A donor in a square quantum well in a strong magnetic field

A unit charge sits at the origin, and the electron is kept to 0 < z < 2 by hard walls, with no image forces. In effective atomic units the nonrelativistic electron has H = ½(p + A)² − 10 − 1/r, with A = 10(−y, x, 0), so B = 20, and the lowest Landau level is at 0. In the 3D continuum, enclose E, the lowest level with L_z = −1.

Bounds, including those on constants and percentages, are rounded outwards (lower ones down, upper ones up), as are the least and greatest depths. Gaps and percentages come from the printed numbers.

Since 1/r ≤ 1/z, one-dimensional hydrogen gives E ≥ −1/2. Binding is measured from the empty well's lowest level, (1/8)π² ≈ 1.23370.

The Landau level n costs 20n. Let Vₙ(z) be the attraction's element between levels 0 and n. A unit charge at the origin has V₀ = √10·[(1 − 2ζ²)g + 2ζ]/2, with ζ = √10·|z| and g = √π exp(ζ²) erfc ζ. That peaks at ½√(10π) ≤ 2.81, where (Vₙ/V₀)² = 1/8, 3/64 and 25/1024 for n = 1, 2, 3, and falls as 1/|z| − 0.1/|z|³. On n ≥ 1, a computed matrix norm gives 1/r ≤ 0.73n√B, so the attraction and E use at most 0.73/√20 + 1.2338/20 ≤ 0.23 of those levels' cost. Completing the square on them puts E between the lowest levels of the 1D wells V₀ and
  W = V₀ + Y/0.77,  Y = Σ Vₙχₙ over all n ≥ 1.
Freezing z gives χₙ = Vₙ/(20n), and Schur's test allows the smoothed χₙ = (20n + ½p_z²)⁻¹Vₙ, taken on the whole line. The table's Y is summed from unrounded Vₙ.
z | axial attraction | V₀ | V₁ | V₂ | frozen Y | smoothed Y
0 | ∞ | 2.80 | 0.991 | 0.61 | 0.066 | 0.048
0.1 | 10.0 | 2.62 | 0.826 | 0.46 | 0.042 | 0.035
0.2 | 5.00 | 2.31 | 0.593 | 0.28 | 0.020 | 0.020
0.4 | 2.50 | 1.75 | 0.288 | 0.093 | 0.0044 | 0.0052
0.8 | 1.25 | 1.10 | 0.0820 | 0.014 | 3.4e-4 | 4.4e-4
2 | 0.500 | 0.488 | 0.00795 | 3.2e-4 | 3.2e-6 | 3.4e-6

The nodes of u″ = −q²u, q² = 2(depth + ε), count the levels below ε. Take ε = 0.12 with the frozen W's greatest depth in each step, and ε = 0.26 with V₀'s least. Start from u(0) = 0, and carry q and u′/u unrounded.
z | greatest | q | final u′/u | least | q | final u′/u
0 to 0.23 | 2.89 | 2.45 | 3.88 | 2.21 | 2.22 | 3.96
0.23 to 0.32 | 2.24 | 2.17 | 2.55 | 1.95 | 2.10 | 2.62
0.32 to 0.41 | 1.97 | 2.04 | 1.76 | 1.72 | 1.99 | 1.82
0.41 to 0.49 | 1.74 | 1.93 | 1.28 | 1.55 | 1.90 | 1.33
0.49 to 0.56 | 1.57 | 1.84 | 0.953 | 1.42 | 1.83 | 1.00
0.56 to 0.64 | 1.44 | 1.77 | 0.652 | 1.3 | 1.77 | 0.696
0.64 to 0.72 | 1.31 | 1.69 | 0.401 | 1.19 | 1.70 | 0.438
0.72 to 0.8 | 1.2 | 1.62 | 0.183 | 1.1 | 1.65 | 0.212
0.8 to 0.89 | 1.11 | 1.57 | −0.0396 | 1 | 1.59 | −0.0165
0.89 to 0.97 | 1.02 | 1.51 | −0.224 | 0.94 | 1.55 | −0.210
0.97 to 1.09 | 0.944 | 1.46 | −0.495 | 0.85 | 1.49 | −0.492
1.09 to 1.19 | 0.854 | 1.40 | −0.727 | 0.787 | 1.45 | −0.739
1.19 to 1.3 | 0.791 | 1.35 | −1.01 | 0.726 | 1.40 | −1.04
1.3 to 1.5 | 0.729 | 1.30 | −1.71 | 0.638 | 1.34 | −1.79
1.5 to 2 | 0.641 | 1.23 | −166 | 0.488 | 1.22 | 91.3 (after a node)
With 0 and 1 nodes, 0.12 ≤ E ≤ 0.26.

With fine steps, and χ₁ to χ_N smoothed and used in the trial f(z)(|0⟩ + Σχₙ|n⟩):
N | lower | upper | gap/binding | seconds
0 | 0.1892 | 0.1911 | 0.18% | 0.08
1 | 0.1891 | 0.1904 | 0.12% | 0.07
3 | 0.1891 | 0.1903 | 0.12% | 0.07
10 | 0.1891 | 0.1903 | 0.12% | 0.08
Relative gaps use the electron's binding energy at the best upper bound, 1.0434. The adiabatic approximation, which keeps V₀ alone, has its level between 0.1910 and 0.1911. So the fine steps account for a gap of at most 0.0096%, and that approximation misses between 0.067% and 0.19% of the binding. The binding energy is overstated 1.66 times by 1/r ≤ 1/z.

The adiabatic state has ⟨V₀⟩ ≈ 1.08, ⟨z⟩ ≈ 0.93 and √⟨z²⟩ ≈ 1.00 (uncertified), and rms distance from the axis √(4/20) ≈ 0.447.

Varying the lower wall's z at fixed width:
lower wall's z | lower | upper
0 | 0.1891 | 0.1903
−0.25 | −0.1503 | −0.1472
−0.5 | −0.5375 | −0.5321
−0.75 | −0.8069 | −0.8003
−1 | −0.8971 | −0.8901